Freezing one spin at a time: a lower bound for an acyclic C₁₃H₁₅ anion in the Hubbard model

The neutral parent is C₁₃H₁₅, with the SMILES [CH2]C(=C)C=C(C([CH2])=C)C([CH2])=CC=C. Its 13 carbons, numbered in that order, have one π orbital each, and the 12 bonds are 1–2–3, 4–5–6–7, 9–10, 11–12–13, 2–4, 5–9, 6–8 and 9–11. The Hamiltonian is H = −t Σ hᵢⱼ + U Σ nᵢ↑nᵢ↓, where hᵢⱼ = Σσ (c†ᵢσ cⱼσ + h.c.) hops along a bond. Here t = 1 and U = 4, so energies are in units of t.

We bound E₀, the lowest energy of this finite lattice model with 14 π electrons, from below using only 13×13 matrices.

Bounds are rounded outwards (lower ones down, upper ones up), unless marked “about”. Gaps and percentages come from the printed numbers.

The Hückel levels are ±2.241, ±1.732, ±1.578, ±1.107, ±0.511 and 0 (three times), so 14 free electrons leave an open shell, with four in the three orbitals at 0. Minimizing the one-body part and the interaction separately gives about −10.34. From above, the best determinant found, with Sᶻ = 2, gives −2.405 and a matrix-product state of bond dimension 200 gives E₀ ≤ −3.672, a correlation energy of 1.267.

Every multiplet has a state with seven electrons of each spin. Write H = H↑ + H↓, where H↑ has the up spins' one-body terms and half of the interaction. The down electrons don't move in H↑ (a Falicov–Kimball model), so its minimum is found by freezing them on seven atoms, raising those by 2, and filling the lowest seven levels. H↓ has the same minimum. There are 1,716 patterns, in 918 symmetry classes, and all were bounded in interval arithmetic in 0.08 s. These are the lowest eight and the highest two. A bond is cut if just one of its ends holds a frozen electron.

frozen on | equivalent patterns | bonds cut | moving electrons there | energy ≥
{1, 2, 3, 4, 6, 9, 12} | 1 | 9 | 1.75 | −2.6529
{1, 3, 4, 5, 6, 9, 12} | 1 | 9 | 1.78 | −2.5625
{2, 5, 6, 7, 8, 9, 12} | 1 | 8 | 1.77 | −2.5487
{2, 5, 6, 9, 10, 11, 13} | 1 | 8 | 1.78 | −2.5413
{2, 4, 5, 7, 8, 9, 12} | 1 | 9 | 1.82 | −2.4927
{2, 5, 6, 10, 11, 12, 13} | 1 | 9 | 1.84 | −2.4896
{2, 4, 5, 6, 10, 11, 13} | 1 | 9 | 1.82 | −2.4879
{2, 5, 6, 7, 8, 10, 12} | 1 | 8 | 1.78 | −2.4864
{1, 3, 4, 7, 8, 10, 13} | 1 | 8 | not unique | −1.2660
{1, 3, 7, 8, 10, 11, 13} | 1 | 8 | not unique | −1.1639

With {1, 2, 3, 4, 6, 9, 12} frozen, the filled levels are −1.408, −0.905, −0.514, −0.232, 0 (twice) and 0.406, and the next is 2.000. Before rounding, the filled levels add up to the table's first energy, so E₀ ≥ 2×(−2.6529) = −5.3058. That closes 75% of the distance from −10.34 to the upper bound and leaves 129% of the correlation energy.

Nothing yet makes the frozen and the moving electrons share one density, as the two spins do at Sᶻ = 0 in any multiplet. Adding Σ wᵢ(nᵢ↑ − nᵢ↓) to H↑ and subtracting it from H↓ leaves H unchanged, and keeps the halves mirror images. A moving electron now pays wᵢ and a frozen one −wᵢ. The table gives mean densities per spin and atom for the pattern above, each rounded on its own, and tuned values of w, with w₁ = 0.

equivalent atoms | frozen | moving | trial state | w
1, 3 | 1 | 0.19 | 0.53 | 0
2 | 1 | 0.51 | 0.55 | −0.21
4 | 1 | 0.21 | 0.59 | −0.1
5 | 0 | 0.80 | 0.60 | −0.17
6 | 1 | 0.24 | 0.54 | −0.2
7, 8 | 0 | 0.91 | 0.52 | 0
9 | 1 | 0.23 | 0.55 | −0.2
10 | 0 | 0.90 | 0.53 | −0.02
11 | 0 | 0.84 | 0.53 | −0.08
12 | 1 | 0.20 | 0.51 | −0.16
13 | 0 | 0.89 | 0.51 | −0.04

lowest patterns now | bonds cut | filled levels' sum ≥ | Σw over the pattern | energy ≥
{2, 5, 6, 7, 8, 11, 13} | 8 | −3.0273 | −0.7 | −2.3273
{2, 5, 7, 8, 11, 12, 13} | 9 | −2.9842 | −0.66 | −2.3242
{2, 5, 6, 7, 8, 10, 11} | 8 | −3.0006 | −0.68 | −2.3206
{1, 4, 6, 7, 8, 9, 13} | 8 | −2.8598 | −0.54 | −2.3198
{1, 3, 4, 6, 9, 11, 12} | 10 | −3.0592 | −0.74 | −2.3192
{1, 4, 6, 7, 8, 10, 11} | 7 | −2.7186 | −0.4 | −2.3186

So E₀ ≥ 2×(−2.3273) = −4.6546, and the gap shrinks by 40%, to 78% of the correlation energy. For other U and electron numbers N the same steps give:

U | N | a lowest pattern at w = 0 | bonds cut | E₀ ≥ | with tuned w | E₀ ≤ (determinant)
−4 | 14 | {2, 5, 7, 8, 10, 11, 13} | 12 | −35.875 | −35.661 | −33.538
0.5 | 14 | {1, 2, 3, 4, 6, 9, 12} | 9 | −12.899 | −12.751 | −12.558
2 | 14 | {1, 2, 3, 4, 6, 9, 12} | 9 | −9.211 | −8.760 | −7.496
8 | 14 | {1, 2, 3, 4, 6, 9, 12} | 9 | 0.774 | 1.431 | 4.006
16 | 14 | {1, 2, 3, 4, 6, 9, 12} | 9 | 10.433 | 10.872 | 13.156
4 | 12 | {5, 7, 8, 10, 11, 13} | 9 | −9.306 | −8.655 | −6.405
4 | 16 | {1, 2, 4, 5, 6, 9, 11, 12} | 5 | 0.763 | 2.085 | 4.213